Raising a lower bound one Pauli string at a time: 8 electrons in 6 orbitals of the cyanate ion with its N–C bond stretched to 1.55 Å

The cyanate ion (CNO⁻, SMILES N#C[O-]), with its N–C bond stretched from 1.17 to 1.55 Å. It lies along z. Bond lengths in Å: C–O 1.21. We keep 8 electrons in 6 localized RHF/cc-pVDZ orbitals, and freeze the other 14. Filled in the mean field: 1 = s(N), 2 = πx(C–O), 3 = πx(N–C), 4 = πy(N–C). Empty: 5 = πx*(N–C–O), 6 = πy*(N–C–O).

We keep only the states in which each of the orbital pairs (3, 5) and (4, 6) holds one up and one down electron. Orbitals 1 and 2 stay full. Each electron is then a qubit, which is 0 in the first orbital of its pair and 1 in the second. Qubits 1 and 2 are the pairs' up electrons, and 3 and 4 their down electrons. Leaving out states can only raise the energy, so a lower bound for these qubits is not one for the whole active space. In Pauli strings, with rounded coefficients in millihartree and without its constant or any very small terms, H is defined as the average of this sum and its image under the exchange of qubits 1 ↔ 3 and 2 ↔ 4:
−345 X1 − 535 Z1 − 345 X2 − 535 Z2 + 160 X1X2 + 101 X1Z2 − 2 Y1Y2 + 101 Z1X2 + 73 Z1Z2 + 110 X1X3 + 133 X1Z3 + 50 Z1Z3 + 181 X1X4 + 111 X1Z4 + 111 Z1X4 + 84 Z1Z4 + 110 X2X4 + 133 X2Z4 + 50 Z2Z4

E₀ is the lowest eigenvalue of this H. Its energy is linear in the moments, the expectation values of Pauli strings. As H is real, we can take the state to be real, so that strings with an odd number of Y's have moment zero. We also average the state over the exchange, so that a string and its image have the same moment. Minimizing ⟨H⟩ over all values of the moments that meet a chosen set of necessary conditions is a semidefinite program, and gives a lower bound (the moment or sum-of-squares hierarchy, or bootstrap).

The conditions that we impose are:
- Box bounds: every moment is within ±1.
- The square O†O has ⟨O†O⟩ ≥ 0 for every real combination O of the operators in a chosen basis, so that their moment matrix ⟨A†B⟩ is positive semidefinite. The basis can hold 1 and any string, times i if it has an odd number of Y's. Products follow from X² = Y² = Z² = 1, XY = iZ, YZ = iX and ZX = iY. A moment enters the program when it first appears in H or in a condition, so a larger basis can bring new unknowns. So we test a candidate on the known part of its matrix, leaving out the operators whose products with it are new moments.

This H is small enough to diagonalize, so we do that first. To make a trial state, we take the main kets of the exact lowest state, and optimize and round their amplitudes. This trial state, which we don't normalize, gives an upper bound. Its kets give the qubits in order, with Z = 1 on 0 and Z = −1 on 1.
ψ = 200|0000⟩ − 26|1010⟩ − 26|0101⟩ − 20|0110⟩ − 20|1001⟩ − 16|1100⟩ − 16|0011⟩ − 9|1000⟩ − 9|0100⟩ − 9|0010⟩ − 9|0001⟩ − 7|1110⟩ − 7|1101⟩ − 7|1011⟩ − 7|0111⟩
Its energy is U ≈ −872.598, and its correlation energy, counted from its first ket, is 60. By the gap we mean U minus the lower bound, and by a gain or loss a rise or fall of the lower bound. We also use E₀ to judge our progress and decide when to stop.

We start with these operators in the basis:
Basis: 1, X1, Z1, X2, Z2, X3, Z3, X4, Z4
The bound is then −1075.7.

At each step we look for single operators or small groups that would rule out the current minimizer, and shortlist them, mainly by cheap estimates that use ψ. We try each candidate by solving again, and keep the one that raises the bound most per operator. Those that we show or work through are picked afterwards: the winner, and a sample that favours large gains and violations. Choices are made before rounding, and ties or very near ties are broken arbitrarily. Gains, losses and computed bounds follow from the rounded gaps, so a very small gain or loss shows as zero. Moments, matrix entries, weights and other diagnostics are each rounded from unrounded values, so they can disagree in the last digits, or show as zero when small. Numbers are computed in floating point unless they are called proved. Proved bounds are rounded outwards, and the windows between them come from the printed numbers, as do percentages. By the minimizer we mean the optimal moments, taken near their analytic centre if they aren't unique.

The dual solution is a certificate: it writes ⟨H⟩ as the bound plus nonnegative terms, such as weighted squares. A term's slack is its value in ψ, so the slacks add up to the gap and show where the bound, or ψ, falls short. In a tight certificate, an operator's square can therefore have a large weight only if the operator nearly annihilates ψ. A certificate's split into squares isn't unique, so squares that we quote in different places can come from different splits. If a square averages to −v at the minimizer, forcing it up to zero should raise the bound by about kv²/2, where k is its stiffness. A new operator often gains more than that, since it allows other squares too. One extra solve gives the stiffness of every square: 1/k = gᵀ(∇²Φ)⁻¹g, where g is the gradient of that average with respect to the independent moments, and Φ = −μ Σ log det is the interior-point solver's barrier, summed over the blocks and scalar inequalities, at the central path's point with μ = gap/200.

Step 1. The gap is 203.1. We try 50 candidates, and show 9.
Terms with most slack, taking at most one from each block: the square of X1 + X2 + X3 − 1.85 + … with weight 50 has 112.
(a) The minimizer has ⟨X1X2⟩ = 1 (−0.09 in ψ; coefficient 160 in ⟨H⟩, counting every term with this moment) and ⟨Z1⟩ = 0.99. For O = X1 + 0.7 iY1 − 0.7 X2,
⟨O†O⟩ = 1.98 − 1.4⟨Z1⟩ − 1.4⟨X1X2⟩ = 1.98 − 1.39 − 1.40 = −0.81, against 0.80 in ψ.
Adding iY1 would give the enlarged matrix the lowest eigenvalue −0.51, whose eigenvector's square has stiffness 720, which suggests a gain of 94. It gains 104.7.
(b) The minimizer has ⟨Z2⟩ = 0.99. For O = X4 − 0.7 X3 + 0.7 iY4,
⟨O†O⟩ = 1.98 − 1.4⟨X1X2⟩ − 1.4⟨Z2⟩ = 1.98 − 1.40 − 1.39 = −0.81, against 0.80 in ψ.
Adding iY4 would give eigenvalue −0.51 and stiffness 720, so we expect 94. It gains 104.7.
Gains from other candidates: iY2 → 104.7; iY3 → 104.7; iY1Z2 → 68.4; iX1Y4 → 22.6; iY3Z4 → 68.4; iZ3Y4 → 68.4; Z1X2X4 → 40.1.
We keep iY1. To see why iY1 and X1 go together, note that iY1|0000⟩ = −X1|0000⟩. So this ket of ψ is annihilated by iY1 + X1. Its square averages to 0.14 in ψ, against 1.0 for iY1 alone. The new certificate has iY1 in the square of X1 + 0.82 iY1 + 0.57 Z1 − 1.28 + …, with weight 121.

Step 2. The gap is 98.4. We try 50 candidates, and show 10.
Terms with most slack: the square of X4 + 0.89 X2 + 0.7 X1 − 1.29 + … with weight 59 has 61.
(a) The minimizer has ⟨Y1Y2⟩ = 1 (0.20 in ψ; coefficient −2 in ⟨H⟩), ⟨Z1⟩ = 0.88, ⟨Z2⟩ = 0.98 and ⟨X1X2⟩ = 0.06. For O = iY2 − 0.9 iY1 − 0.6 X1 + 0.6 X2,
⟨O†O⟩ = 2.53 − 1.8⟨Y1Y2⟩ − 1.2⟨Z2⟩ − 1.08⟨Z1⟩ − 0.72⟨X1X2⟩ = 2.53 − 1.80 − 1.18 − 0.95 − 0.04 = −1.44, against 0.12 in ψ.
Adding iY2 would give eigenvalue −0.73 and stiffness 36, so we expect 10. It gains 79.6.
(b) The minimizer has ⟨Z1Z2⟩ = 0.95. For O = iZ3Y4 − 0.7 X3 + 0.7 X4,
⟨O†O⟩ = 1.98 − 1.4⟨Y1Y2⟩ − 1.4⟨Z1Z2⟩ − 0.98⟨X1X2⟩ = 1.98 − 1.40 − 1.33 − 0.06 = −0.81, against 0.55 in ψ.
Adding iZ3Y4 would bring in the new moment ⟨Z1Y2Y3⟩, and give eigenvalue −0.68 and stiffness 43, so we expect 10. It gains 32.9.
Gains from other candidates: iY4 → 78.0; Y1Y2 → 2.0; Z1X2 → 3.0; iZ1Y2 → 33.0; iY2Z3 → 26.0; X2Z4 → 50.8; Z1Z2X3 → 1.6; Z1Z3Z4 → 3.3.
We keep iY2. Note that iY2|0000⟩ = −X2|0000⟩. So this ket of ψ is annihilated by iY2 + X2. Its square averages to 0.14 in ψ, against 1.0 for iY2 alone. The new certificate has iY2 in the square of X2 + 0.9 iY2 + 0.4 X4 − 0.94 + …, with weight 119.

Step 3. The gap is 18.80. We try 50 candidates, and show 10.
(a) The minimizer has ⟨Z1Z2⟩ = 1.000 (0.89 in ψ) and ⟨X2X4⟩ = −0.34 (−0.20 in ψ; coefficient 110 in ⟨H⟩). For O = Z3 − 0.9 Z4 + 0.3 X2Z3X4,
⟨O†O⟩ = 1.9 − 1.8⟨Z1Z2⟩ + 0.6⟨X2X4⟩ = 1.900 − 1.800 − 0.204 = −0.104, against 0.18 in ψ.
Adding X2Z3X4 would bring in 4 new moments, and give eigenvalue −0.058 and stiffness 420, so we expect 0.71. It gains 0.58.
(b) The minimizer has ⟨Z1Z3⟩ = 0.59 (0.93 in ψ), ⟨X1X3⟩ = −0.34 (−0.20 in ψ; coefficient 110 in ⟨H⟩) and ⟨Z1⟩ = 0.890. For O = X1 + 0.5 iY1 − 0.5 X1Z3 + 0.3 X3,
⟨O†O⟩ = 1.59 − 2⟨Z1⟩ + 0.6⟨X1X3⟩ + 0.5⟨Z1Z3⟩ = 1.590 − 1.780 − 0.204 + 0.295 = −0.099, against 0.078 in ψ.
Adding X1Z3 would bring in 4 new moments, and give eigenvalue −0.077 and stiffness 1500, so we expect 4.4. It gains 3.53.
Gains from other candidates: X1X3 → 3.48; Z1Z3 → 3.09; iY1X4 → 0.41; iY1Z4 → 0.79; iY2X3 → 0.41; X2Z4 → 3.53; Z2Z4 → 3.09; X1X2X4, Y1Y2X4 and Z1Z2X4 → 1.84.
We keep X1Z3. Note that X1Z3|0000⟩ = X1|0000⟩. So this ket of ψ is annihilated by X1Z3 − X1. Its square averages to 0.14 in ψ, against 1.0 for X1Z3 alone. The new certificate has X1Z3 in the square of X1 + 0.57 iY1 − 0.45 X1Z3 − 0.33 + …, with weight 39.

Step 4. The gap is 15.27. We try 50 candidates, and show 7.
Terms with most slack: the square of X2 + 0.86 iY2 + 0.64 Z2 − 1.79 + … with weight 60 has 8.0.
(a) The minimizer has ⟨Z1Z4⟩ = 0.631 (0.90 in ψ), ⟨Z1⟩ = 0.908, ⟨Z2⟩ = 0.891 and ⟨X1X4⟩ = −0.22. For O = X2 − 0.6 X2Z3 + 0.5 iY2 + 0.2 X3,
⟨O†O⟩ = 1.65 − 1.2⟨Z1⟩ − ⟨Z2⟩ + 0.4⟨X1X4⟩ + 0.6⟨Z1Z4⟩ = 1.650 − 1.090 − 0.891 − 0.088 + 0.379 = −0.040, against 0.10 in ψ.
Adding X2Z3 would bring in the new moments ⟨Z1X2Z3⟩, ⟨Z1X2X4⟩ and ⟨Z1Z2X4⟩, and give eigenvalue −0.076 and stiffness 870, so we expect 2.5. It gains 2.07.
(b) The minimizer has ⟨Z1X2X3⟩ = −0.52 (−0.18 in ψ; coefficient 0 in ⟨H⟩). For O = Z3 − 0.6 Z1X2X3 − 1.2,
⟨O†O⟩ = 2.8 − 2.4⟨Z1⟩ + 1.44⟨Z1X2X3⟩ = 2.800 − 2.179 − 0.749 = −0.128, against 0.31 in ψ.
Adding Z1X2X3 would bring in 4 new moments, and give eigenvalue −0.15 and stiffness 260, so we expect 2.9. It gains 1.90.
Gains from other candidates: X1Z2 and X1Z2Z3 → 2.27; iX1Y3 → 0.59; Z1Z4 → 1.87; Z3X4 → 1.38; Z1X2Z3 → 0.39.
We keep X2Z3. The new certificate has X2Z3 in the square of X2 + 0.7 iY2 − 0.52 iY1 − 0.41 X2Z3 + …, with weight 21.

Step 5. The gap is 13.20. We try 50 candidates, and show 13.
(a) The minimizer has ⟨Z1X2X4⟩ = −0.50 (−0.24 in ψ; coefficient 0 in ⟨H⟩), ⟨Z2Z4⟩ = 0.65 (0.93 in ψ) and ⟨Z2⟩ = 0.89. For O = Z2 + Z4 − 0.9 Z1X2X4 − 2,
⟨O†O⟩ = 6.81 + 2⟨Z2Z4⟩ − 8⟨Z2⟩ + 3.6⟨Z1X2X4⟩ = 6.81 + 1.30 − 7.12 − 1.80 = −0.81, against 0.38 in ψ.
Adding Z1X2X4 would bring in the new moments ⟨X1X2X4⟩, ⟨X1X2Z3X4⟩ and ⟨Z1X2Z3X4⟩, and give eigenvalue −0.13 and stiffness 220, so we expect 1.9. It gains 2.49.
(b) The minimizer has ⟨Z1X2X4⟩ = −0.502 (−0.24 in ψ; coefficient 0 in ⟨H⟩) and ⟨Z2⟩ = 0.894. For O = X2 + 0.9 iY2 + 0.5 Z3X4,
⟨O†O⟩ = 2.06 − 1.8⟨Z2⟩ + ⟨Z1X2X4⟩ = 2.060 − 1.609 − 0.502 = −0.051, against 0.15 in ψ.
Adding Z3X4 would bring in the new moment ⟨Z1X2Z4⟩, and give eigenvalue −0.18 and stiffness 260, so we expect 4.2. It gains 1.55.
Gains from other candidates: iY4 → 1.44; iX1Y2 → 1.02; Z1X2 → 2.30; Z1Z2 → 0.35; Z1X3 → 1.46; Z2Z4 → 0.95; iY3X4 → 0.49; iZ3Y4 → 0.67; Z1Z2X4 → 0.32; iX1Y3X4 → 0.20; X2Z3X4 → 2.25.
We keep Z1X2X4. The new certificate has Z1X2X4 in the square of Z2 + 0.86 Z4 − 0.24 Z1X2X4 − 2.3 + …, with weight 11.

Step 6. The gap is 10.71. We try 51 candidates, and show 7.
The off-diagonal moments that lower the minimizer's energy most, relative to ψ, are ⟨X2X4⟩ = −0.27 (−0.20 in ψ; coefficient 110 in ⟨H⟩), ⟨X1X3⟩ = −0.26 (−0.20 in ψ; coefficient 110 in ⟨H⟩) and ⟨X1X4⟩ = −0.17 (−0.13 in ψ; coefficient 181 in ⟨H⟩).
add | lowest eigenvector of the enlarged matrix | eigenvalue −v | eigenvector's square in ψ | k | kv²/2 | gain
iY1Z2 | 0.7 iY1 + 0.5 X1 − 0.4 iY1Z2 + 0.2 X2 + … | −0.042 | 0.029 | 900 | 0.79 | 2.86
Z1X2 | 0.4 Z1X2 − 0.4 X2 − 0.4 iY2 + 0.4 Z3 + … | −0.054 | 0.016 | 720 | 1.0 | 3.08
Z1Z2 | 0.5 Z1 − 0.5 Z1Z2 + 0.4 Z2 − 0.5 + … | −0.12 | 0.048 | 250 | 1.8 | 2.24
X2X4 | 0.5 X2X4 − 0.5 Z1X2X4 + 0.4 X1Z3 − 0.4 X1 + … | −0.26 | 0.057 | 12 | 0.41 | 1.84
X2X4, X2Z3X4 | 0.5 X2X4 − 0.5 X1 + 0.4 X1Z3 − 0.4 X2Z3X4 + … | −0.40 | 0.029 | 6.2 | 0.50 | 1.96
Z1Z3X4 | 0.5 X2 + 0.4 Z1Z3X4 + 0.3 iY1 + 0.4 + … | −0.069 | 0.066 | 43 | 0.10 | 0.25
Z1X2Z3X4 | 0.5 Z1X2Z3X4 − 0.5 Z1X2X4 + 0.4 iY1 + 0.4 + … | −0.28 | 0.043 | 26 | 1.0 | 1.48
We keep Z1X2.

Step 7. The gap is 7.63. We try 51 candidates, and show 7.
Terms with most slack: the square of X2 + 0.64 iY2 + 0.61 X1 − 0.75 + … with weight 136 has 4.7.
Off the diagonal, the energy is lowered most by ⟨X1X4⟩ = −0.18 (−0.13 in ψ; coefficient 181 in ⟨H⟩), ⟨X1X3⟩ = −0.25 (−0.20 in ψ; coefficient 110 in ⟨H⟩), ⟨X2X4⟩ = −0.24 (−0.20 in ψ; coefficient 110 in ⟨H⟩) and ⟨X2⟩ = −0.028 (−0.037 in ψ; coefficient −345 in ⟨H⟩).
add | eigenvector | −v | in ψ | k | kv²/2 | gain
iY1Z2 | 0.6 X2 + 0.4 iY1 − 0.3 Z1X2 − 0.3 iY1Z2 + … | −0.021 | 0.019 | 4700 | 1.0 | 1.97
X2X4 | 0.5 X2X4 + 0.5 X1Z3 − 0.5 Z1X2X4 − 0.3 X1 + … | −0.34 | 0.070 | 16 | 0.92 | 1.68
iY2X4 | 0.5 Z1X2X4 + 0.4 iY2X4 + 0.3 X1 − 0.3 + … | −0.060 | 0.071 | 130 | 0.23 | 1.12
Z2Z4 | 0.5 Z4 − 0.5 Z2Z4 + 0.5 Z2 − 0.5 + … | −0.11 | 0.073 | 320 | 1.9 | 1.07
X1X2Z3 | 0.7 X2 + 0.5 iY2 + 0.3 X4 + 0.2 X1X2Z3 + … | −0.035 | 0.062 | 380 | 0.23 | 0.69
X1Z3X4 | 0.7 X2 − 0.4 X2Z3 + 0.4 X1Z3X4 + 0.3 iY2 + … | −0.16 | 0.10 | 44 | 0.56 | 1.15
Z1X2Z3X4 | 0.6 iY1 + 0.5 Z1X2Z3X4 − 0.5 Z1X2X4 + 0.3 X1Z3 + … | −0.28 | 0.046 | 23 | 0.90 | 1.16
We keep iY1Z2. Note that iY1Z2|0000⟩ = iY1|0000⟩. So this ket of ψ is annihilated by iY1Z2 − iY1. Its square averages to 0.14 in ψ, against 1.0 for iY1Z2 alone. The new certificate has iY1Z2 in the square of X2 + 0.56 iY1 − 0.4 iY1Z2 − 0.77 + …, with weight 82.

Step 8. The gap is 5.66. We try 51 candidates, and show 7.
(a) The minimizer has ⟨X1X2Z3X4⟩ = −0.375 (−0.06 in ψ; coefficient 0 in ⟨H⟩), ⟨Z1⟩ = 0.918 and ⟨X1X2X4⟩ = 0.050. For O = Z1 + 0.4 X2X3X4 − 0.9,
⟨O†O⟩ = 1.97 + 0.8⟨X1X2Z3X4⟩ − 1.8⟨Z1⟩ − 0.72⟨X1X2X4⟩ = 1.9700 − 0.3000 − 1.6524 − 0.0360 = −0.0184, against 0.27 in ψ.
Adding X2X3X4 would bring in the new moments ⟨X1X2Z4⟩, ⟨X1X2X3X4⟩ and ⟨Y1Y2X3X4⟩, and give eigenvalue −0.093 and stiffness 40, so we expect 0.17. It gains 0.45.
(b) The minimizer has ⟨X1X3⟩ = −0.22. For O = X3 − Z1X3 + 0.4 Z1X2X4 − 0.2 iY1,
⟨O†O⟩ = 2.2 − 2⟨Z1⟩ + 0.8⟨X1X2Z3X4⟩ − 0.96⟨X1X2X4⟩ + 0.4⟨X1X3⟩ = 2.200 − 1.836 − 0.300 − 0.048 − 0.088 = −0.072, against 0.24 in ψ.
Adding Z1X3 would bring in the new moments ⟨Y1Y3⟩ and ⟨X1Z2X3⟩, and give eigenvalue −0.094 and stiffness 68, so we expect 0.30. It gains 1.00.
Gains from other candidates: iY4 → 0.28; X1Z3X4 → 0.80; Z1X3X4 → 0.90; iZ1X2X3Y4 → 0.18; Z1X2Z3X4 → 0.76.
We keep Z1X3.

Step 9. The gap is 4.66. We try 50 candidates, and show 10.
add | eigenvector | −v | in ψ | k | kv²/2 | gain
iY3 | 0.5 X3 + 0.5 iY3 + 0.4 iY1 + 0.4 X1 + … | −0.031 | 0.018 | 670 | 0.32 | 0.85
iY1X2 | 0.4 Z2 − 0.4 Z1X2 + 0.08 iY1X2 − 0.5 + … | −0.0049 | 0.019 | 8500 | 0.10 | 0.47
iZ1Y3 | 0.5 iY1 + 0.5 iZ1Y3 + 0.5 Z1X3 + 0.4 X1 + … | −0.030 | 0.012 | 620 | 0.28 | 0.95
Z1Z3 | 0.5 Z4 − 0.4 Z1Z3 + 0.4 Z2 − 0.4 + … | −0.017 | 0.026 | 220 | 0.03 | 0.09
X2X4 | 0.4 X2X4 − 0.4 X3 + 0.4 Z1X3 + 0.4 + … | −0.033 | 0.027 | 69 | 0.04 | 0.29
X2Z4 | 0.6 X2 + 0.5 iY2 − 0.4 X2Z4 − 0.2 + … | −0.020 | 0.019 | 2400 | 0.48 | 0.47
Z2Z4 | 0.5 Z4 − 0.5 Z2Z4 + 0.5 Z2 − 0.5 + … | −0.058 | 0.070 | 270 | 0.45 | 0.43
iY3X4 | 0.5 Z4 + 0.4 Z2 + 0.1 iY3X4 − 0.6 + … | −0.010 | 0.029 | 13000 | 0.65 | 0.26
Z3X4 | 0.4 X2 + 0.4 X4 − 0.4 Z3X4 − 0.3 X2Z3 + … | −0.023 | 0.015 | 580 | 0.15 | 0.52
iZ1X2Y3X4 | 0.7 X2 + 0.5 iY2 − 0.3 X2Z3 − 0.07 iZ1X2Y3X4 + … | −0.0035 | 0.0076 | 21000 | 0.13 | 0.19
We keep iZ1Y3. Note that iZ1Y3|0000⟩ = −Z1X3|0000⟩. So this ket of ψ is annihilated by iZ1Y3 + Z1X3. Its square averages to 0.14 in ψ, against 1.0 for iZ1Y3 alone. The new certificate has iZ1Y3 in the square of X1 + 0.88 iY1 + 0.59 Z1X3 + 0.51 Z3 + 0.42 iZ1Y3 + …, with weight 50, and its cross terms with iZ1Y3 supply 21 of the coefficient 133 of ⟨X1Z3⟩ in ⟨H⟩.

Step 10. The gap is 3.71. We try 50 candidates, and show 9.
Terms with most slack: the square of X2 + 0.65 iY2 + 0.6 X1 − 0.87 + … with weight 179 has 2.5.
add | eigenvector | −v | in ψ | k | kv²/2 | gain
iY1Z3 | 0.5 iY1Z3 + 0.5 X1Z3 − 0.3 iY2 + 0.3 + … | −0.027 | 0.0063 | 860 | 0.31 | 1.12
iY2Z3 | 0.5 X2Z3 + 0.5 iY2Z3 − 0.4 iY2 − 0.4 X2 + … | −0.033 | 0.013 | 1000 | 0.54 | 0.93
X2X4 | 0.4 X2X4 − 0.4 Z1X2X4 + 0.4 Z1X3 + 0.4 + … | −0.060 | 0.024 | 74 | 0.13 | 0.59
X2Z4 | 0.6 X2 + 0.4 iY2 − 0.4 X2Z4 − 0.3 + … | −0.022 | 0.012 | 1700 | 0.41 | 0.87
Z3X4 | 0.6 X2 − 0.4 Z3X4 + 0.4 X4 − 0.3 Z1X2 + … | −0.031 | 0.016 | 300 | 0.14 | 0.58
iZ1Y2Z3 | 0.4 iZ1Y2Z3 + 0.4 X2Z3 − 0.4 iY2 − 0.4 Z1X2 + … | −0.023 | 0.023 | 1100 | 0.29 | 0.28
iZ1X2Y4, iZ1Y2X4, X2Z3X4 | 0.6 Z1X2X4 + 0.4 iZ1Y2X4 + 0.4 iZ1X2Y4 + 0.3 X2Z3X4 + … | −0.069 | 0.0084 | 200 | 0.48 | 0.73
X1X2Z3X4 | 0.4 Z4 + 0.3 X1 − 0.2 X1X2Z3X4 − 0.5 + … | −0.013 | 0.017 | 2400 | 0.20 | 0.31
Z1X2Z3X4 | 0.5 Z1X2Z3X4 − 0.4 Z1X2X4 + 0.3 iY1 + 0.5 + … | −0.059 | 0.013 | 70 | 0.12 | 0.46
We keep iY1Z3. The new certificate has iY1Z3 in the square of iY1 + 0.64 X1 − 0.36 iY1Z3 − 0.67 + …, with weight 113.

Step 11. The gap is 2.586. We try 50 candidates, and show 7.
Terms with most slack: the square of X2 + 0.63 iY2 + 0.58 iY1 − 0.81 + … with weight 178 has 1.7.
add | eigenvector | −v | in ψ | k | kv²/2 | gain
X1X3 | 0.5 Z4 + 0.5 Z2 − 0.4 Z3 + 0.2 X1X3 + … | −0.024 | 0.0061 | 1200 | 0.35 | 0.539
Z1X4 | 0.6 X2 + 0.4 X4 − 0.4 Z1X4 + 0.3 Z1 + … | −0.015 | 0.021 | 490 | 0.055 | 0.258
iY2Z3 | 0.5 iY2 + 0.5 X2 − 0.5 iY2Z3 − 0.4 X2Z3 + … | −0.019 | 0.0078 | 2100 | 0.38 | 0.760
X2Z4 | 0.6 X2 + 0.5 iY2 − 0.3 X2Z4 − 0.3 + … | −0.017 | 0.011 | 2800 | 0.40 | 0.666
Z3Z4 | 0.5 Z3Z4 + 0.4 X2 − 0.3 iY1Z3 − 0.3 X1 + … | −0.012 | 0.011 | 540 | 0.039 | 0.051
iY1Z3Z4 | 0.6 X1Z3 + 0.5 iY1Z3 + 0.3 iY1 − 0.3 iY1Z3Z4 + … | −0.0053 | 0.010 | 5000 | 0.070 | 0.077
Z1X2Z3X4 | 0.3 Z1X2Z3X4 + 0.3 Z1X2 − 0.3 Z2 + 0.6 + … | −0.014 | 0.0080 | 470 | 0.046 | 0.221
We keep iY2Z3. The new certificate has iY2Z3 in the square of X2 + 0.89 iY2 + 0.43 iY1Z3 − 0.36 iY2Z3 + …, with weight 53.

Step 12. The gap is 1.826. We try 50 candidates, and show 10.
add | eigenvector | −v | in ψ | k | kv²/2 | gain
X1X3 | 0.5 Z4 + 0.5 Z2 − 0.4 Z3 + 0.2 X1X3 + … | −0.025 | 0.0058 | 1400 | 0.44 | 0.455
iY2X3 | 0.4 X1 + 0.4 Z1X3 + 0.3 iY1Z3 + 0.07 iY2X3 + … | −0.0026 | 0.0019 | 50000 | 0.17 | 0.142
X2Z4, Z1X2Z3, Z1Z3X4 | 0.5 Z1X2Z3 − 0.3 Z2 − 0.3 Z4 + 0.4 + … | −0.041 | 0.0091 | 340 | 0.29 | 0.771
iY1Z2X3 | 0.5 Z1 − 0.4 Z4 − 0.4 Z2 + 0.1 iY1Z2X3 + … | −0.0091 | 0.0055 | 13000 | 0.54 | 0.471
iZ1Y2X4 | 0.5 iY2Z3 + 0.5 X2Z3 + 0.4 Z1X2X4 + 0.4 iZ1Y2X4 + … | −0.032 | 0.0085 | 190 | 0.10 | 0.180
X2Z3Z4 | 0.5 X2Z3Z4 − 0.4 iY2Z3 − 0.4 X2Z3 − 0.3 Z1X2 + … | −0.025 | 0.014 | 530 | 0.17 | 0.401
Z2Z3X4 | 0.5 X2 + 0.4 X4 − 0.4 Z2Z3X4 − 0.3 iY2Z3 + … | −0.019 | 0.012 | 1100 | 0.20 | 0.398
X1X2Z3X4 | 0.6 X1Z3 + 0.3 X2 + 0.3 iY1Z3 + 0.2 X1X2Z3X4 + … | −0.011 | 0.0052 | 2300 | 0.14 | 0.205
X1Z2X3Z4 | 0.5 Z3 − 0.5 Z2 − 0.5 Z4 − 0.2 X1Z2X3Z4 + … | −0.023 | 0.0090 | 1200 | 0.32 | 0.269
Z1X2Z3X4 | 0.5 iY2 − 0.4 iY2Z3 + 0.4 Z1X2Z3X4 − 0.3 Z1X2X4 + … | −0.033 | 0.012 | 200 | 0.11 | 0.418
We keep iY1Z2X3.

Step 13. The gap is 1.355. We try 50 candidates, and show 8.
Terms with most slack: the square of X2 + 0.77 iY2 + 0.49 iY1 − 0.77 + … with weight 178 has 0.82.
add | eigenvector | −v | in ψ | k | kv²/2 | gain
Z1Z3 | 0.5 Z1Z3 − 0.4 Z4 + 0.4 iY1 − 0.4 Z2 + … | −0.010 | 0.0064 | 1400 | 0.070 | 0.283
iX2Y3 | 0.4 Z2 + 0.3 X1 + 0.1 iX2Y3 − 0.5 + … | −0.0044 | 0.0021 | 17000 | 0.16 | 0.336
Z1Y2Y3 | 0.5 X1 − 0.3 X2Z3 + 0.1 Z1Y2Y3 − 0.3 + … | −0.0030 | 0.0029 | 13000 | 0.059 | 0.056
Z1Z3X4 | 0.5 iY2 + 0.5 X2 − 0.3 Z1Z3X4 − 0.4 + … | −0.017 | 0.0067 | 730 | 0.11 | 0.296
X2X3X4 | 0.5 iZ1Y3 + 0.5 Z1X3 + 0.3 iY1 + 0.1 X2X3X4 + … | −0.0081 | 0.0061 | 2200 | 0.072 | 0.134
iX2Z3Y4 | 0.4 X2Z3 − 0.4 iY2 + 0.3 Z1X2X4 + 0.3 iX2Z3Y4 + … | −0.0064 | 0.0053 | 1300 | 0.027 | 0.049
Y2Y3X4 | 0.5 Z1X3 + 0.5 iZ1Y3 + 0.4 X2 − 0.06 Y2Y3X4 + … | −0.0017 | 0.0014 | 22000 | 0.032 | 0.032
Z1Z2Z3X4 | 0.5 X2 + 0.5 X4 + 0.4 iY2 − 0.4 Z1Z2Z3X4 + … | −0.024 | 0.0046 | 370 | 0.11 | 0.155
We keep iX2Y3.

Step 14. The gap is 1.019. We try 51 candidates, and show 8.
add | eigenvector | −v | in ψ | k | kv²/2 | gain
iY3 | 0.5 iY3 − 0.4 iY1 + 0.4 X3 + 0.3 iY2 + … | −0.0078 | 0.0016 | 1500 | 0.046 | 0.323
iY4 | 0.5 X4 + 0.4 iY4 + 0.3 iY1 − 0.4 + … | −0.0054 | 0.0026 | 9400 | 0.14 | 0.218
X2X3 | 0.4 X2X3 + 0.4 iX2Y3 − 0.4 iY1 − 0.4 X1 + … | −0.019 | 0.0059 | 150 | 0.027 | 0.121
iY3X4, iZ1Y3X4, X2X3X4 | 0.4 iY1 + 0.4 X1Z3 − 0.3 iY3X4 + 0.4 + … | −0.027 | 0.0033 | 360 | 0.13 | 0.306
X1Z2X3 | 0.5 iY2 − 0.4 X1Z2X3 − 0.4 iY1Z2X3 − 0.3 iY2Z3 + … | −0.010 | 0.0042 | 300 | 0.015 | 0.030
iX1Z2Y3 | 0.6 iY2Z3 − 0.4 iX1Z2Y3 + 0.3 iY1Z2X3 + 0.3 X2Z3 + … | −0.014 | 0.0053 | 190 | 0.019 | 0.118
Z1X2X3 | 0.5 iY1 + 0.5 X1Z3 − 0.5 iX2Y3 − 0.5 Z1X2X3 + … | −0.032 | 0.0047 | 56 | 0.029 | 0.199
iZ1Y3Z4 | 0.5 X1 + 0.4 iZ1Y3Z4 + 0.4 iY1Z3 − 0.3 iY2Z3 + … | −0.0086 | 0.0012 | 620 | 0.023 | 0.056
We keep iY3.

Step 15. The gap is 0.696. We try 50 candidates, and show 7.
add | eigenvector | −v | in ψ | k | kv²/2 | gain
iX1Y2 | 0.4 iY1Z3 + 0.4 Z1 − 0.4 X3 + 0.07 iX1Y2 + … | −0.0022 | 0.0011 | 35000 | 0.085 | 0.073
X1Z2 | 0.5 X1Z2 − 0.4 X1 + 0.3 iY1Z2 − 0.3 Z1X2 + … | −0.0081 | 0.0019 | 5100 | 0.17 | 0.145
Z1X2X3 | 0.5 iY1 − 0.4 iX2Y3 + 0.4 X1Z3 − 0.4 Z1X2X3 + … | −0.010 | 0.0024 | 400 | 0.020 | 0.131
iZ1X2Y3 | 0.3 iX2Y3 + 0.3 X1 − 0.3 iZ1X2Y3 − 0.4 + … | −0.0050 | 0.00086 | 3400 | 0.043 | 0.209
Z1Z2Z3 | 0.4 X2 + 0.4 iY2 + 0.3 Z1Z2Z3 − 0.3 iZ1Y3 + … | −0.0047 | 0.0019 | 13000 | 0.14 | 0.146
Z1Z3Z4 | 0.5 X3 − 0.5 iY1Z3 + 0.3 Z4 + 0.3 Z1Z3Z4 + … | −0.0027 | 0.0012 | 23000 | 0.084 | 0.072
Z1Z2Z3X4 | 0.5 X2 + 0.5 X4 − 0.4 Z1Z2Z3X4 + 0.3 Z4 + … | −0.010 | 0.0021 | 1900 | 0.10 | 0.162
We keep iZ1X2Y3.

Step 16. The gap is 0.487. We try 50 candidates, and show 8.
Terms with most slack: the square of X2 + 0.74 iY2 + 0.51 X1 − 0.92 + … with weight 162 has 0.31.
add | eigenvector | −v | in ψ | k | kv²/2 | gain
X1X4 | 0.5 X2 − 0.4 iY1Z2 + 0.3 iY2 + 0.1 X1X4 + … | −0.0032 | 0.0013 | 16000 | 0.082 | 0.111
Z2X4 | 0.4 iY1 − 0.4 iY1Z2 − 0.4 iY2Z3 − 0.3 Z2X4 + … | −0.0040 | 0.0012 | 17000 | 0.14 | 0.124
iY1Z2Z3 | 0.5 iY1Z3 − 0.4 iY1 + 0.3 X1Z3 − 0.3 iY1Z2Z3 + … | −0.0024 | 0.0014 | 17000 | 0.049 | 0.073
Y1Y2X4 | 0.5 X1Z3 + 0.4 iY1Z3 + 0.4 iY1Z2 − 0.1 Y1Y2X4 + … | −0.0047 | 0.0035 | 8800 | 0.10 | 0.090
Z1X2Z4 | 0.6 Z1X2Z4 − 0.5 X2Z3 − 0.3 Z3 + 0.3 + … | −0.0059 | 0.00053 | 1900 | 0.033 | 0.050
Z1Z3X4 | 0.4 iY2 + 0.3 X2 − 0.3 Z1Z3X4 − 0.4 + … | −0.0085 | 0.0019 | 2700 | 0.10 | 0.179
iZ1X2Y3Z4 | 0.4 X3 + 0.4 Z4 + 0.4 iZ1X2Y3Z4 − 0.3 Z1X3 + … | −0.0088 | 0.0019 | 1300 | 0.050 | 0.083
Z1Z2Z3X4 | 0.5 X4 − 0.5 Z1Z2Z3X4 + 0.4 X2 + 0.3 iY2 + … | −0.013 | 0.0028 | 1400 | 0.12 | 0.189
We keep Z1Z2Z3X4.

Step 17. The gap is 0.298. We try 50 candidates, and show 8.
add | eigenvector | −v | in ψ | k | kv²/2 | gain
iX1Y2 | 0.5 Z4 − 0.4 Z1 − 0.4 Z1Z2Z3X4 − 0.1 iX1Y2 + … | −0.0021 | 0.00077 | 14000 | 0.031 | 0.065
iY1X3 | 0.3 Z1Z2Z3X4 − 0.3 X2 − 0.3 X4 − 0.2 iY1X3 + … | −0.0015 | 0.00071 | 16000 | 0.018 | 0.110
iY2X3 | 0.5 iY1 − 0.4 iY2X3 − 0.3 Z1X2 + 0.3 X1Z3 + … | −0.0033 | 0.00064 | 2300 | 0.013 | 0.031
Z3Z4 | 0.5 Z3Z4 − 0.4 X1 − 0.3 Z1X2 − 0.3 Z3 + … | −0.0024 | 0.0011 | 7200 | 0.021 | 0.060
Z1X2X3 | 0.4 X2 + 0.4 X3 + 0.3 Z1X2X3 − 0.4 + … | −0.0016 | 0.00039 | 18000 | 0.023 | 0.096
X1X2Z4 | 0.4 Z1 − 0.4 Z4 + 0.3 Z1Z2Z3X4 − 0.07 X1X2Z4 + … | −0.0012 | 0.00079 | 24000 | 0.017 | 0.024
X1Z2X4 | 0.5 Z1 − 0.4 X4 + 0.4 Z1Z2Z3X4 − 0.1 X1Z2X4 + … | −0.0034 | 0.00063 | 6000 | 0.035 | 0.049
X1Z2Z3X4 | 0.5 Z1 − 0.4 X4 + 0.4 Z1Z2Z3X4 − 0.2 X1Z2Z3X4 + … | −0.0045 | 0.0012 | 3700 | 0.037 | 0.050
We keep iY1X3.

With 17 operators added, the bound is −872.786 and the gap is 0.188. We stop here, because little is left to gain in this way.

Putting every allowed operator into the basis would leave a gap of 0.080.

The sum-of-squares certificate for the conditions that we chose, rounded to rational numbers and verified in exact arithmetic, proves E₀ ≥ −872.787. These are some of its main squares:
weight | operator | slack
163 | X2 + 0.69 iY2 + 0.48 X1 − 0.95 + … | 0.131
28 | X3 + 0.92 iY3 − 0.64 iZ1Y3 − 1.14 + … | 0.025
22 | Z2 + 0.51 iY1Z2 + 0.45 Z1X2 − 0.61 + … | 0.012
10 | iY1 − 0.82 Z4 + 0.81 Z3 + 0.7 iY1Z3 + … | 0.015
2.2 | Z4 − 0.92 Z1 − 0.8 iY1Z3 − 0.61 X1Z3 + … | 0.006

With the trial state, we have proved −872.787 ≤ E₀ ≤ −872.598, a window of 0.189, or 0.32% of ψ's correlation energy. Our earlier diagonalization gave E₀ ≈ −872.678, so the lower bound is off by 0.109 and the upper by 0.080.